A local average in the repulsive lattice gas on a two-dimensional net with coordination 3 and 6

The infinite net has sites A, B, C and D in each cell (x,y). The bonds are A–B, A–B(1,0), A–D(0,−1), B–B(1,0), B–C, B–C(−1,0), C–C(1,0), C–D, C–D(−1,0) and their translates, where a bare letter means cell 0. Each site holds n = 0 or 1 particles. The Boltzmann weight has a factor (1/3)^(nᵢnⱼ) for each bond and 10^nᵢ for each site. Bound ⟨nᵢ⟩ on site B, averaged over the lattice's symmetries, in any periodic Gibbs state.

Bounds are rounded outwards (lower ones down, upper ones up), and the gaps between them come from the printed numbers.

Averaging over lattice symmetries keeps a state Gibbs. In a Gibbs state any finite set of free sites has Boltzmann probabilities given its boundary (the Dobrushin–Lanford–Ruelle equations), but the boundary's distribution is unknown. So any quantity's average lies between its least and greatest conditional mean, and terms that average to zero by symmetry may be added to it first. The tables give these conditional means, with one boundary state for each distinct row of means, and in each ⟨X⟩ is the wanted average.

Let site 0 = B be free, with the boundary 1 = A, 2 = A(−1,0), 3 = B(1,0), 4 = B(−1,0), 5 = C, 6 = C(−1,0). Take X = n₀ and Y = (n₃ + n₄ + n₅ + n₆)/4. By symmetry ⟨X⟩ = ⟨Y⟩.
boundary | odds 0:1 | X | Y | X − (1/2)(X − Y) | X − (7/15)(X − Y)
000000 | 1:10 | 10/11 | 0 | 0.455 | 0.485
000001 | 3:10 | 10/13 | 1/4 | 0.510 | 137/260
000011 | 9:10 | 10/19 | 1/2 | 0.513 | 0.514
000111 | 27:10 | 10/37 | 3/4 | 0.510 | 0.494
001111 | 81:10 | 10/91 | 1 | 0.555 | 0.525
010000 | 3:10 | 10/13 | 0 | 0.385 | 0.410
010001 | 9:10 | 10/19 | 1/4 | 0.388 | 0.397
010011 | 27:10 | 10/37 | 1/2 | 0.385 | 0.377
010111 | 81:10 | 10/91 | 3/4 | 0.430 | 0.409
011111 | 243:10 | 10/253 | 1 | 0.520 | 0.488
110000 | 9:10 | 10/19 | 0 | 0.263 | 0.281
110001 | 27:10 | 10/37 | 1/4 | 77/296 | 0.261
110011 | 81:10 | 10/91 | 1/2 | 0.305 | 0.292
110111 | 243:10 | 10/253 | 3/4 | 0.395 | 0.371
111111 | 729:10 | 10/739 | 1 | 0.507 | 0.474
X − (1/2)(X − Y) is least at 110001, so ⟨X⟩ ≥ 77/296. X − (7/15)(X − Y) is greatest at 000001, so ⟨X⟩ ≤ 137/260.

Let sites 0 = A and 1 = B be free, with the boundary 2 = B(1,0), 3 = D(0,−1), 4 = A(−1,0), 5 = B(−1,0), 6 = C, 7 = C(−1,0). Take X = n₁, Y = (n₂ + n₅ + n₆ + n₇)/4, V = n₀n₂ and W = n₁n₄. By symmetry ⟨X⟩ = ⟨Y⟩ and ⟨V⟩ = ⟨W⟩.
boundary | odds 00:01:10:11 | X | Y | V | W | X − (6/13)(X − Y) − (1/25)(V − W) | X − (13/27)(X − Y) − (7/36)(V − W)
000000 | 3:30:30:100 | 130/163 | 0 | 0 | 0 | 0.429 | 0.414
000001 | 9:30:90:100 | 130/229 | 1/4 | 0 | 0 | 0.421 | 0.415
000011 | 27:30:270:100 | 130/427 | 1/2 | 0 | 0 | 0.395 | 0.399
000111 | 81:30:810:100 | 0.127 | 3/4 | 0 | 0 | 0.415 | 0.427
001000 | 9:30:90:100 | 130/229 | 0 | 0 | 130/229 | 0.328 | 0.405
001001 | 27:30:270:100 | 130/427 | 1/4 | 0 | 130/427 | 0.291 | 0.337
001011 | 81:30:810:100 | 0.1273 | 1/2 | 0 | 0.1273 | 0.304 | 0.332
001111 | 243:30:2430:100 | 0.046 | 3/4 | 0 | 0.046 | 0.373 | 0.394
010000 | 9:90:30:100 | 190/229 | 0 | 0 | 0 | 0.447 | 0.430
010001 | 27:90:90:100 | 190/307 | 1/4 | 0 | 0 | 0.449 | 0.4413
010011 | 81:90:270:100 | 190/541 | 1/2 | 0 | 0 | 0.420 | 0.423
010111 | 243:90:810:100 | 0.1529 | 3/4 | 0 | 0 | 0.428 | 0.440
011000 | 27:90:90:100 | 190/307 | 0 | 0 | 190/307 | 0.358 | 0.441
011001 | 81:90:270:100 | 190/541 | 1/4 | 0 | 190/541 | 0.319 | 0.371
011011 | 243:90:810:100 | 0.153 | 1/2 | 0 | 0.153 | 0.319 | 0.350
011111 | 729:90:2430:100 | 0.057 | 3/4 | 0 | 0.057 | 0.379 | 0.402
100000 | 27:90:90:100 | 190/307 | 1/4 | 190/307 | 0 | 0.424 | 0.321
100001 | 81:90:270:100 | 190/541 | 1/2 | 370/541 | 0 | 0.393 | 0.290
100011 | 243:90:810:100 | 0.153 | 3/4 | 0.732 | 0 | 0.399 | 0.298
100111 | 729:90:2430:100 | 0.057 | 1 | 0.755 | 0 | 0.462 | 0.364
101000 | 81:90:270:100 | 190/541 | 1/4 | 370/541 | 190/541 | 0.291 | 0.238
101001 | 243:90:810:100 | 0.1529 | 1/2 | 0.7321 | 0.1529 | 0.2899 | 0.207
101011 | 729:90:2430:100 | 0.057 | 3/4 | 0.755 | 0.057 | 0.349 | 0.255
101111 | 2187:90:7290:100 | 0.0197 | 1 | 0.7645 | 0.0197 | 0.442 | 0.347
110000 | 81:270:90:100 | 370/541 | 1/4 | 190/541 | 0 | 0.470 | 0.407
110001 | 243:270:270:100 | 370/883 | 1/2 | 370/883 | 0 | 0.440 | 0.377
110011 | 729:270:810:100 | 0.1938 | 3/4 | 0.4767 | 0 | 0.431 | 0.369
110111 | 2187:270:2430:100 | 0.074 | 1 | 0.507 | 0 | 0.481 | 0.421
111000 | 243:270:270:100 | 370/883 | 1/4 | 370/883 | 370/883 | 0.341 | 0.338
111001 | 729:270:810:100 | 0.194 | 1/2 | 0.477 | 0.194 | 0.324 | 0.286
111011 | 2187:270:2430:100 | 0.074 | 3/4 | 0.507 | 0.074 | 0.369 | 0.315
111111 | 6561:270:7290:100 | 0.026 | 1 | 0.520 | 0.026 | 0.456 | 0.399
X − (6/13)(X − Y) − (1/25)(V − W) is least at 101001, so ⟨X⟩ ≥ 0.2899. X − (13/27)(X − Y) − (7/36)(V − W) is greatest at 010001, so ⟨X⟩ ≤ 0.4413.

Using every such identity gives a linear program for the boundary states' probabilities. Each row below adds one set of free sites, which replaces any that it contains. Gaps are relative to |⟨nᵢ⟩|, which is 0.360 at the last row's midpoint.
region added | unknowns | ⟨nᵢ⟩ ≥ | ⟨nᵢ⟩ ≤ | gap | time
each single site | 42 | 0.337 | 0.375 | 11% | 0.01 s
D(0,−1), A | 43 | 0.341 | 0.375 | 9.4% | 0.01 s
A, B | 71 | 0.351 | 0.369 | 5.0% | 0.01 s
B, B(1,0) | 215 | 0.3551 | 0.3648 | 2.7% | 0.04 s
A, A(1,0), B(1,0) | 187 | 0.3554 | 0.3644 | 2.5% | 0.02 s
D(0,−1), A, B | 308 | 0.3570 | 0.3627 | 1.6% | 0.09 s
D(0,−1), A, A(1,0), B(1,0) | 272 | 0.3570 | 0.3626 | 1.6% | 0.08 s
D(0,−1), D(1,−1), A, A(1,0), B(1,0) | 216 | 0.3570 | 0.3626 | 1.6% | 0.04 s
D(0,−1), C(1,−1), D(1,−1), A, A(1,0), B(1,0) | 220 | 0.3574 | 0.3622 | 1.3% | 0.04 s
D(−1,0), A, C, A(1,0), B(1,0), C(1,0), D(1,0) | 348 | 0.3577 | 0.3614 | 1.0% | 0.4 s

In row 9, the range is [0.0406, 0.6731] from one region and its own symmetries alone, [0.3507, 0.4077] with identities between single sites and [0.3561, 0.3648] with those between pairs. The largest shifts, in total variation, that each neighbour alone can cause in a site's distribution sum to as much as 6×180/703 ≈ 1.54, so Dobrushin's criterion does not apply. With the weight (1/3)^(nᵢnⱼ) changed to w^(nᵢnⱼ), row 9 gives [0.2359, 0.2562] at w = 1/8, [0.2767, 0.2879] at w = 1/5, [0.4843, 0.4849] at w = 1/2 and [0.6412, 0.6420] at w = 2/3.